Completing the square for H₅⁴⁺ as a trigonal bipyramid

Nuclei 1–3 (charge 1) are at height z = 0, 0.72 from the z axis, at azimuths 0°, 120° and 240°; nucleus 4 (charge 1) is at (0,0,0.72); nucleus 5 (charge 1) is at (0,0,−0.72). They are held fixed. An electron in ℝ³, at distances r₁, …, r₅ from them, has H = −½Δ − 1/r₁ − … − 1/r₅ in atomic units. We bound its ground energy E from below by an inequality that holds point by point.

Bounds are rounded outwards (lower ones down, upper ones up). Gaps, and the percentages of them closed, come from the printed numbers.

For any real vector field F, ‖∇ψ + Fψ‖² ≥ 0 shows that E is at least the infimum of W = V + ½div F − ½|F|², V being H's potential. With unit vectors uᵢ pointing away from the nuclei, div uᵢ = 2/rᵢ. So F = u₁ + u₂ + u₃ + u₄ + u₅ cancels V exactly, but reaches |F| = 5 far away and proves only E ≥ −12.5.

The point group D₃h makes the sites within {1–3} and {4,5} equivalent. The distances are
site | to 1 | to 2 | to 3 | to 4 | to 5
1 | 0 | 1.25 | 1.25 | 1.02 | 1.02
4 | 1.02 | 1.02 | 1.02 | 0 | 1.44

Keep those cusps but let F = Σ fᵢuᵢ weaken with tᵢ = rᵢ/(rᵢ + 1). Then V + ½div F = Σ [(fᵢ − Zᵢ)/rᵢ + ½uᵢ·∇fᵢ], Zᵢ being the charges. Tuning the coefficients, and then searching among round ones nearby, gives
f₁ = 1 − 1.4t₁ − 1.8t₁² + 0.8t₁(t₂+t₃) + 0.9t₁(t₄+t₅),
f₄ = 1 − 1.3t₄ − 2.2t₄² + 0.4t₄(t₁+t₂+t₃) + 0.9t₄t₅,
and the others by symmetry. Far away every t is 1, so Σ fᵢ = 3×1.2 + 2×(−0.4) = 2.8 and W = −3.92. At some nearer points, in floating point, with W from the two rounded columns before it:
point | all tᵢ | all fᵢ | V + ½div F | ½F² | W
centroid | 0.42 0.42 0.42 0.42 0.42 | 0.69 0.69 0.69 0.44 0.44 | −4.648 | 0.000 | −4.648
midway 1–4 | 0.34 0.50 0.50 0.34 0.53 | 0.86 0.57 0.57 0.65 0.13 | −3.928 | 0.475 | −4.403
midway 1–2 | 0.38 0.38 0.52 0.45 0.45 | 0.78 0.78 0.52 0.39 0.39 | −4.169 | 0.382 | −4.551
1 beyond 1, seen from the centroid | 0.50 0.68 0.68 0.65 0.65 | 0.98 0.65 0.65 0.09 0.09 | −1.397 | 2.861 | −4.258
1 beyond 4, seen from the centroid | 0.65 0.65 0.65 0.50 0.71 | 0.71 0.71 0.71 0.51 −0.16 | −1.517 | 2.704 | −4.221
At a nucleus W stays finite, but can depend on the direction of approach: −3.70 ± 0.53 at 1 and −4.17 ± 0.16 at 4. The lowest value that a search finds is −4.648, at the distances 0.72, 0.72, 0.72, 0.72, 0.72 from the nuclei. Points prove nothing between them, so interval arithmetic covers space, up to symmetry, with about 30000 boxes, and proves W ≥ −4.65 in all of them and beyond. Hence E ≥ −4.65.

W is concave in the coefficients, so tuning them is a convex problem. The proved floors below come from unrounded coefficients, tuned with a penalty on their size and a margin far away to spare boxes; the last column is the optimum without those, on sample points and uncertified. If ten million boxes give no proof, the penalty is raised, and the table counts only the last try. Gaps are measured from the top of −4.47847 ≤ E ≤ −4.47791, which 20 Sturmian shells give in 2.1 s.
terms in fᵢ | coefficients | E ≥ | gap/(−E) | boxes | time | optimum
tᵢ | 2 | −6.89 | 54% | 1000 | 0.1 s | −6.86
up to tᵢ² | 4 | −6.08 | 36% | 3000 | 0.2 s | −6.01
up to tᵢ⁴ | 8 | −5.12 | 14% | 50000 | 0.3 s | −5.07
up to tᵢ², tᵢtⱼ | 8 | −4.63 | 3.4% | 100000 | 0.7 s | −4.61
up to tᵢ³, tᵢtⱼ | 10 | −4.526 | 1.1% | 1000000 | 4.4 s | −4.525
up to tᵢ⁴, tᵢtⱼ, tᵢ²tⱼ, tᵢtⱼ² | 20 | −4.492 | 0.31% | 3000000 | 10 s | −4.490

From the optimum −6.01, two more powers of tᵢ close 61% of the gap, and the products tᵢtⱼ instead close 91%. Leaving out one product and its symmetric partners lowers the optimum −4.61 to −4.66 for t₁t₄ (1.02 apart), but widens the fourth row's optimal gap by under a fifth for t₁t₂ (1.25 apart) or t₄t₅ (1.44 apart).